The vorticity at which a superconducting ring nucleates in a non-uniform field

The linearized Ginzburg–Landau operator H = (−i∇ − A)² acts on the continuum ring 1/3 < r < 1, with ∂ψ/∂r = 0 at r = 1/3 and ∂ψ/∂r = 0 at r = 1. The field is B = 4r², in the hole too, plus a line of 2/3 flux quanta at the centre, so A_φ = (2/3)/r + r³. Which angular factor e^(imφ) has the lowest level E, and what is E?

Bounds, including those on the potential, are rounded outwards (lower ones down, upper ones up). Gaps come from the printed numbers.

The enclosed flux is Φ = 2/3 + r⁴ quanta, and sector m has the potential (m − Φ)²/r². Since 55/81 ≤ Φ ≤ 5/3, any m < 0 or m > 2 has a higher potential everywhere than the nearer of those two, and can't be lowest. Put r = 1/3 + (2/3)x and call the radial function f(x). For f > 0 obeying the boundary conditions, a sector's lowest level lies within the range of Hf/f (Barta). When its numerator and denominator are expanded in x^j(1 − x)^(n − j), with n the larger degree, Hf/f is a weighted mean of the ratios of their coefficients. Numerical solutions suggest separating the sectors at 1.3.

The potential alone exceeds 1.6 for m = 0.

m = 1: Hf = [−(6561 + 26244x + 26244x²)f″ − (13122 + 26244x)f′ + (2704 − 1664x − 4736x² − 5120x³ + 1024x⁴ + 7168x⁵ + 7168x⁶ + 4096x⁷ + 1024x⁸)f]/(2916 + 11664x + 11664x²), with f′(1) = 0 and f′(0) = 0.
  f = 1, f′ = 0,
  Hf/f = (676 − 416x − 1184x² − 1280x³ + 256x⁴ + 1792x⁵ + 1792x⁶ + 1024x⁷ + 256x⁸)/(729 + 2916x + 2916x²).
The ratios are 676/729 ≈ 0.93, 4992/8748 ≈ 0.57, 14832/43740 ≈ 0.34, 20736/119556 ≈ 0.17, 8856/196830 ≈ 0.04, −10368/201204 ≈ −0.05, −11664/125388 ≈ −0.09, 0/43740 ≈ 0.00, 2916/6561 ≈ 0.44, all below 1.3.

m = 2: Hf = [−(6561 + 26244x + 26244x²)f″ − (13122 + 26244x)f′ + (45796 − 6848x − 20288x² − 25856x³ − 9344x⁴ + 7168x⁵ + 7168x⁶ + 4096x⁷ + 1024x⁸)f]/(2916 + 11664x + 11664x²).
  f = 2 + 5x² − 7x³ + 4x⁴ − x⁵, f′ = 10x − 21x² + 16x³ − 5x⁴,
  Hf/f = (12991 − 65897x + 363203x² − 45798x³ − 489067x⁴ + 304992x⁵ + 37152x⁶ + 13152x⁷ − 11904x⁸ + 4160x⁹ − 1024x¹⁰ + 1024x¹¹ − 512x¹³)/(2916 + 11664x + 18954x² + 18954x³ − 5832x⁴ − 18954x⁵ + 17496x⁶ − 5832x⁷).
The ratios are 12991/2916 ≈ 4.46, 102986/49572 ≈ 2.08, 585737/386370 ≈ 1.52, 3315659/1831248 ≈ 1.81, 13820343/5877198 ≈ 2.35, 37871376/13435470 ≈ 2.82, 69334038/22426956 ≈ 3.09, 87317298/27614520 ≈ 3.16, 77091993/25060104 ≈ 3.08, 48078198/16557048 ≈ 2.90, 21108681/7746354 ≈ 2.72, 6394059/2431944 ≈ 2.63, 1248777/459270 ≈ 2.72, 122472/39366 ≈ 3.11, all above 1.3.

So the ground state has m = 1. Polynomials fitted to flatten Hf/f about the numerical energies, checked exactly, for it and for m = 0, which lies about 1.93 higher:
degree | E ≥ | E ≤ | m = 0 level ≥ | ≤ | E's gap/splitting | seconds
3 | −0.02 | 0.70 | 1.5 | 3.7 | 0.37 | 0.01
4 | 0.12 | 0.27 | 1.80 | 2.54 | 0.078 | 0.01
6 | 0.171 | 0.200 | 2.06 | 2.18 | 0.015 | 0.02
8 | 0.1832 | 0.1865 | 2.111 | 2.125 | 0.0017 | 0.03
11 | 0.184744 | 0.184845 | 2.11772 | 2.11813 | 5.2e-5 | 0.05
15 | 0.18479327 | 0.18479407 | 2.1179198 | 2.1179234 | 4.1e-7 | 0.07

The candidate sectors' lowest levels are about 2.118 (m = 0), 0.185 (m = 1) and 2.810 (m = 2). The commutator bound H ≥ B would claim 4/9, which is false here: it omits a boundary term.

The lowest sector as B is scaled, with the flux line fixed:
factor | m | lower | upper
0.3 | 1 | 0.1871 | 0.1872
0.55 | 1 | 0.1544 | 0.1545
0.85 | 1 | 0.1620 | 0.1621
1 | 1 | 0.1847 | 0.1848
1.1 | 1 | 0.2069 | 0.2070
So E is lower at factor 0.55 than at 0.3, although the field is stronger.